Magnetization curves of an Ising model on the ruby lattice, with J₁, J₂ and J₃

The infinite ruby lattice has sites (−1,−1), (2,−1), (1,1), (3,1), (−1,2), (1,3), repeated with periods (5,0) and (0,5), with metric R² = x² + xy + y². Each site has a spin σ = ±1, and H = Σ J σᵢσⱼ, counting each pair once, with couplings labelled by symmetry class.

class | R² | example | pairs per site
1 | 3 | (2,−1) to (1,1) | 1
2 | 4 | (1,1) to (3,1) | 1
3 | 7 | (4,−1) to (1,1) | 1

Bound the least energy per site E₀ at each magnetization M from 0 to 1, for (J₁, J₂, J₃) = (20, 9, 2), (5, 2, 3), (4, −1, −4) and (−6, −1, 2).

With spatial averages M = ⟨σ⟩ and C = ⟨σᵢσⱼ⟩, the energy per site is E = J₁C₁ + J₂C₂ + J₃C₃. An inequality that holds in every state of a small cluster can be averaged over all the cluster's symmetry images. That makes it a linear constraint on these moments in any configuration, periodic or not. Below, a, b, c, … are the values on a cluster's sites, in order, and brackets give the classes of their pairs. Coexisting domains of two structures attain the chord between their points (M, E). Kanamori's method proves a chord to be E₀ by writing E minus the chord as a sum of nonnegative terms.

For (20, 9, 2), E = 20C₁ + 9C₂ + 2C₃. A search of periodic cells suggests these structures, with moments (M, C₁, C₂, C₃):
I: σ = −1 only where y ≡ 1, 4, 7, 8 mod 10 (12-site cell); (0, −1, −1/3, 1/3); E = −67/3
II: σ = −1 only at (−1,−1), (−1,2), (1,3), (3,6), with periods (5,0), (−5,10) (12-site cell); (1/3, −1/3, −1/3, 1/3); E = −9
III: σ = −1 only at (−1,−13), (1,−9), (2,−6), (1,−2), (1,1), (2,4), (1,8), (3,11), (−1,14), with periods (5,0), (−15,30) (36-site cell); (1/2, 0, 0, 0); E = 0
IV: σ = +1 everywhere; (1, 1, 1, 1); E = 31

On the pair a (2,−1), b (1,1) [in class 1], L₁ = ⟨(1−a)(1−b)⟩ = 1 − 2M + C₁ ≥ 0.
On the equilateral triangle a (1,1), b (3,1), c (1,3) [all pairs in class 2], ⟨(a+b+c)²⟩ = 3 + 6C₂ ≥ 1, as the sum is odd, so L₂ = 1 + 3C₂ ≥ 0.
On the rectangle a (2,−1), b (4,−1), c (1,1), d (3,1) [ac, bd in class 1; ab, cd in 2; ad, bc in 3], ⟨(a+b+c+d−1)²⟩ = 5 − 8M + 4C₁ + 4C₂ + 4C₃ ≥ 1, so L₃ = 1 − 2M + C₁ + C₂ + C₃ ≥ 0.
Chord I–II is exact, as E − (40M − 67/3) = 18L₁ + (7/3)L₂ + 2L₃ ≥ 0.
On (1,1), (3,1) [in class 2], L₄ = ⟨(1−a)(1−b)⟩ = 1 − 2M + C₂ ≥ 0.
Chord II–III is exact, as E − (54M − 27) = 18L₁ + 2L₃ + 7L₄ ≥ 0.
On (4,−1), (1,1) [in class 3], L₅ = ⟨(1−a)(1−b)⟩ = 1 − 2M + C₃ ≥ 0.
Chord III–IV is exact, as E − (62M − 31) = 20L₁ + 9L₄ + 2L₅ ≥ 0.

So in a field, with energy E − hM, M = 0 for 0 < h < 40, M = 1/3 for 40 < h < 54, M = 1/2 for 54 < h < 62 and M = 1 for h > 62. A linear program at fixed M also bounds E₀, starting from the range that the one-site moment leaves each term alone (Fréchet's inequalities). The table gives its bound at the M of I, II and III as larger clusters are admitted, and the worst gap there, relative to the 67/3 by which I beats a random arrangement with the same M, which has E = 0.

M | 0 | 1/3 | 1/2 | gap
each term alone (Fréchet) | −31 | −31/3 | 0 | 39%
plus L on ≤ 3 sites | −25 | −31/3 | 0 | 12%
plus L on ≤ 4 sites | −67/3 | −9 | 0 | 0

For (5, 2, 3), E = 5C₁ + 2C₂ + 3C₃. The candidates are:
V: σ = −1 only where x ≡ 2, 4 mod 5 (6-site cell); (0, −1, 1, −1); E = −6
III: M = 1/2, E = 0
IV: M = 1, E = 10

Chord V–III is exact, as E − (12M − 6) = 3L₁ + 2L₃ + L₅ ≥ 0.
Chord III–IV is exact, as E − (20M − 10) = 5L₁ + 2L₄ + 3L₅ ≥ 0.
So M = 0 for 0 < h < 12, M = 1/2 for 12 < h < 20 and M = 1 for h > 20. At M = 0 the linear program's bound, with Fréchet's inequalities always kept, drops from −6 to −26/3 without L₃. No other single L matters there.

For (4, −1, −4), E = 4C₁ − C₂ − 4C₃. The candidates are:
I: M = 0, E = −5
VI: σ = −1 only where x ≡ 2, 3 mod 5 (6-site cell); (1/3, −1/3, −1/3, 1); E = −5
IV: M = 1, E = −1

On (2,−1), (1,1), (3,1) [ab in 1; bc in 2; ac in 3], (a+b−c)² ≥ 1 gives L₆ = 1 + C₁ − C₂ − C₃ ≥ 0.
Chord I–VI is exact, as E + 5 = L₂ + 4L₆ ≥ 0.
Chord VI–IV is exact, as E − (6M − 7) = 3L₁ + L₆ + 3(1 − C₃) ≥ 0.
So M = 1/3 for 0 < h < 6 and M = 1 for h > 6. At M = 0 the linear program's bound drops from −5 to −7 without L₂ and −9 without L₆. No other single L matters there.

For (−6, −1, 2), E = −6C₁ − C₂ + 2C₃. The candidates are:
VII: σ = −1 only where y ≡ 1, 2, 8, 9 mod 10 (12-site cell); (0, 1, −1/3, −1/3); E = −19/3
VIII: σ = −1 only where x − y ≡ 0 mod 3 (18-site cell); (1/3, 1, −1/3, −1/3); E = −19/3
IV: M = 1, E = −5

On the sites of L₆, (a−b+c)² ≥ 1 gives L₇ = 1 − C₁ − C₂ + C₃ ≥ 0.
Chord VII–VIII is exact, as E + 19/3 = (1/3)L₂ + 2L₇ + 4(1 − C₁) ≥ 0.
Chord VIII–IV is exact, as E − (2M − 7) = L₅ + L₇ + 5(1 − C₁) ≥ 0.
So M = 1/3 for 0 < h < 2 and M = 1 for h > 2. At M = 0 the linear program's bound drops from −19/3 to −7 without L₂ and −9 without L₇. No other single L matters there.

The searches whose results were kept took under 0.01 s, with candidate clusters and inequalities already listed.